Nucleation of superconductivity in a film in a stepped magnetic field

The linearized Ginzburg–Landau operator H = −∂²/∂x² + (−i∂/∂y − A(x))² + V(x) acts in the continuum strip, with ∂ψ/∂x = 0 at x = 0 and ∂ψ/∂x = 0 at x = 3. The field B = A′ is 2 for 0 < x < 1.5, 0 for 1.5 < x < 2.5 and 2 for 2.5 < x < 3, and A(0) = 0. V is 0.5 for 0 < x < 1.5 and −0.5 for 1.5 < x < 2.5, and otherwise 0. Enclose E, the bottom of the spectrum.

Bounds are rounded outwards (lower ones down, upper ones up), and the least values of G and the parabolas' minima are rounded down. Gaps come from the printed numbers.

Here A = 2x, 3 and 2x − 2 in turn. For ψ = e^(iky)f(x), the potential for f is (A − k)² + V, with lowest level E(k).

From above, take f = −13 + 28x − 4x² on 0.5 < x < 3, and 0 elsewhere.
x | ∫f² | ∫f′² | ∫Af² | ∫A²f²
0.5 to 1.5 | 736/5 | 1216/3 | 5456/15 | 96832/105
1.5 to 2.5 | 3616/5 | 448/3 | 10848/5 | 32544/5
2.5 to 3 | 5671/10 | 56/3 | 7973/4 | 493701/70
The best k is ⟨A⟩ ≈ 3.148928, with energy 0.3988 + 10.0757 − 9.9157 − 0.2003 (the last from V), so E ≤ 0.359.

At k = 3.1, for any continuous F, expanding ∫(f′ + Ff)² ≥ 0 bounds E(k) by the least of G = F′ − F² + (A − 3.1)² + V.
x | F | G | least
0 to 0.25 | −5.32x | 4.79 − 12.4x − 24.3024x² | 0.171
0.25 to 0.5 | −0.91 − 1.68x | 7.6019 − 15.4576x + 1.1776x² | 0.167
0.5 to 0.75 | −1.79 + 0.08x | 6.9859 − 12.1136x + 3.9936x² | 0.147
0.75 to 1 | −2.33 + 0.8x | 5.4811 − 8.672x + 3.36x² | 0.169
1 to 1.25 | −2.49 + 0.96x | 4.8699 − 7.6192x + 3.0784x² | 0.155
1.25 to 1.5 | −2.44 + 0.92x | 5.0764 − 7.9104x + 3.1536x² | 0.115
1.5 to 1.75 | −3.7 + 1.76x | −12.42 + 13.024x − 3.0976x² | 0.146
1.75 to 2 | −2.37 + x | −5.1069 + 4.74x − x² | 0.125
2 to 2.25 | −1.89 + 0.76x | −3.3021 + 2.8728x − 0.5776x² | 0.133
2.25 to 2.5 | −1.62 + 0.64x | −2.4744 + 2.0736x − 0.4096x² | 0.117
2.5 to 2.75 | −0.32 + 0.12x | 26.0276 − 20.3232x + 3.9856x² | 0.119
2.75 to 3 | 0.12 − 0.04x | 25.9556 − 20.3904x + 3.9984x² | 0.119
The boundary terms have the right sign, as F(0) = 0 ≥ 0 and F(3) = 0 ≤ 0, so E(3.1) ≥ 0.115, against an uncertified estimate of 0.271.

A ranges from 0 to 4, and beyond those k the potential only rises. In between, E(k) − k² is a minimum of functions linear in k, so it's concave and lies above its chords. Fine step potentials bound E(k) at each node:
k | E(k) ≥ | parabola below E back to the last node (rounded) | its minimum
0 | 2.489 | – | –
2 | 1.142 | k² − 2.6735k + 2.4890 | 0.702 at 1.34
3 | 0.281 | k² − 5.8610k + 8.8640 | 0.276 at 2.93
3.2 | 0.276 | k² − 6.2250k + 9.9560 | 0.268 at 3.11
4 | 0.954 | k² − 6.3525k + 10.3640 | 0.276 at 3.2
The weakest stretch, 3 to 3.2, gives E ≥ 0.268.

Finite elements at k = 3.118 give E ≤ 0.270352. Adding nodes where the bound is weakest, with each E(k) bounded to five places:
nodes | weakest k | lower | gap/max abs(B) | seconds
2 | 2.19 | −2.4 | 1.3 | 0.05
4 | 3.16 | 0.255 | 0.0077 | 0.09
7 | 3.12 | 0.270279 | 3.7e-5 | 0.1
With 7 nodes, the parabolas stay above the unrounded upper bound outside [3, 3.13], so any minimizing k lies there.

At k = 3.118, ⟨x⟩ ≈ 2.22, ⟨(A − k)²⟩ ≈ 0.164 and E″ ≈ 1.7, and the regions hold 0.0987, 0.5474 and 0.3539 of the state (uncertified).